Eight spin-½ electrons on Haldane's sphere at 2l = 11 with Coulomb repulsion, total spin 2

N = 8 spin-½ electrons share the 12 orbitals of one Landau level on a sphere, a finite shell with l = 11/2. That is one flux quantum below the value 2l = 2 N − 4 of the Haldane–Rezayi ν = 1/2 state. With n_m the number of pairs of angular momentum 2l − m (spin triplets for odd m, singlets otherwise), and Haldane's pseudopotentials V_m as coefficients,
H = 0.9602 n₀ + 0.4908 n₁ + 0.3766 n₂ + 0.3215 n₃ + 0.2885 n₄ + 0.2667 n₅ + 0.2515 n₆ + 0.2406 n₇ + 0.2328 n₈ + 0.2275 n₉ + 0.2241 n₁₀ + 0.2225 n₁₁.
These are the rounded values for 1/r (in units of e²/εℓ) in the n = 0 Landau level, with r the chord in magnetic lengths ℓ and radius √(11/2). There is no neutralizing background. Bound the lowest energy E with total spin S = 2.

Bounds are rounded outwards (lower ones down, upper ones up), and the certificate's constant down. Gaps come from the printed numbers.

The 12 numbers n_m ≥ 0 sum to 28, of which S(S + 1)/2 + 3N(N − 2)/8 = 21 are triplets. Spread evenly over the pair states they give 10.711, the mean energy of all 51,480 states with S = S_z = 2. The best S = 2 vector in 3,046 occupation states (0.3 s) gives E ≤ 9.224. Gaps to the upper bound are given as shares of the 1.487 gained below that mean.

Minimizing ⟨H⟩ over mean n_m, under conditions that every state obeys, bounds E from below. The rank-k density multipole has the square G_k = 8 + 2 Σ R_k(m) n_m ≥ 0, where the 6j symbol in R_k(m) = 12(−1)^m{11/2 11/2 11−m; 11/2 11/2 k} makes it a polynomial in x = (11 − m)(12 − m)/71.5 − 1: R₁ = x, R₂ = (429 x² + 6 x − 143)/280. The spin density gives G′_k = 24 + 2 (Σ_triplet − 3 Σ_singlet) R_k n_m ≥ 0.
With G₁ alone, the minimum 8.427 has n₃ = 221/15, n₄ = 7 and n₅ = 94/15, where R₁ ≈ 0.007, −0.217, −0.413 and G₁ = 0.
With G₁ and G₂ alone, the minimum 8.858 has n₁ ≈ 0.480, n₂ = 7, n₃ ≈ 14.35 and n₁₁ ≈ 6.17, where R₂ ≈ −0.055, −0.403, −0.510, 1.000 and G₁ = G₂ = 0.
With G₁, …, G₃ alone, the minimum 9.022 has n₁ = 145/57, n₂ = 7, n₃ ≈ 8.94, n₇ ≈ 7.54 and n₉ ≈ 1.98, where R₃ ≈ −0.429, −0.393, −0.049, 0.176, −0.532 and G₁ = G₂ = G₃ = 0.
Each row gives the bound, and the multipole that its minimum violates most (relative to its constant term), both from unrounded n_m.
conditions | E ≥ | gap | worst multipole | time
G_k, k ≤ 1 | 8.427 | 54% | G₂ = −16 | <1 ms
G_k, k ≤ 2 | 8.858 | 25% | G₇ = −13 | <1 ms
G_k, k ≤ 3 | 9.022 | 14% | G′₆ = −0.37 | 1 ms
all G_k, G′_k | 9.022 | 14% | all ≥ 0 | 7 ms
Onsager's choice, subtracting the potential's own multipole expansion, gives 8.352 (gap 59%).

A rounded certificate for the full linear program subtracts
0.121 G₁ + 0.057 G₂ + 0.015 G₃ + 0.007 (triplets − 21)
from H, leaving the constant −1.39700 and pair energies ≥ 0.37165. So E ≥ 28·0.37165 − 1.39700 ≥ 9.009. The best trial state's excess of 0.215 over that sits, by unrounded values, in G₂ (30%), G₃ (29%), n₄ (11%), G₁ (9%), n₅ (8%) and n₆ (4%), with the other 9% in smaller terms. The unrounded certificate, which isn't printed, proves the stronger 9.022.

For cubic O, O†O + OO† has no three-body part, so it constrains the n_m too. Its positivity for O = a†a†a† (T1: 28 blocks up to 4×4, 50 ms) leaves the bound as it is. Adding O = a†a†a (T2: 33 blocks up to 12×12, 90 ms) gives 9.117 (gap 7.2%). In all, 9.117 ≤ E ≤ 9.224, with the lower bound from the run with T2, whose own certificate isn't printed.

The mean n_m for m ≤ 9 at each optimum, and the structure factor from all the unrounded n_m (uncertified):
m | x | spread evenly | linear program | + T1, T2 | best trial
0 | 0.85 | 2.06 | 0 | 0.00 | 0.01
1 | 0.54 | 6.68 | 2.55 | 4.32 | 5.60
2 | 0.26 | 1.71 | 7.00 | 4.46 | 3.30
3 | 0.01 | 5.41 | 8.92 | 7.05 | 5.43
4 | −0.22 | 1.35 | 0 | 1.34 | 2.06
5 | −0.41 | 4.14 | 0 | 3.73 | 4.56
6 | −0.58 | 0.99 | 0 | 0.47 | 0.98
7 | −0.72 | 2.86 | 7.64 | 3.34 | 3.15
8 | −0.83 | 0.63 | 0 | 0.47 | 0.47
9 | −0.92 | 1.59 | 1.76 | 2.14 | 1.86
G_k/8 for k = 1, …, 11, linear program: 0, 0, 0, 1.00, 2.55, 0.71, 0.11, 1.16, 0.88, 0.07, 0.35.
+ T1, T2: 0.00, 0.06, 0.26, 1.12, 1.19, 0.82, 0.68, 0.67, 0.67, 0.57, 0.50.
Best trial: 0.02, 0.14, 0.51, 0.76, 0.78, 0.83, 0.81, 0.75, 0.68, 0.63, 0.55.

The same conditions, spin by spin:
S | E ≥ | E ≤
0 | 9.107 | 9.151
1 | 9.109 | 9.195
2 | 9.117 | 9.224
3 | 9.133 | 9.242
4 | 9.181 | 9.283
The ground state must have S ≤ 3. A Zeeman term −B S_z forces S = 4 when B > 0.150, and can't when 0 ≤ B < 0.007.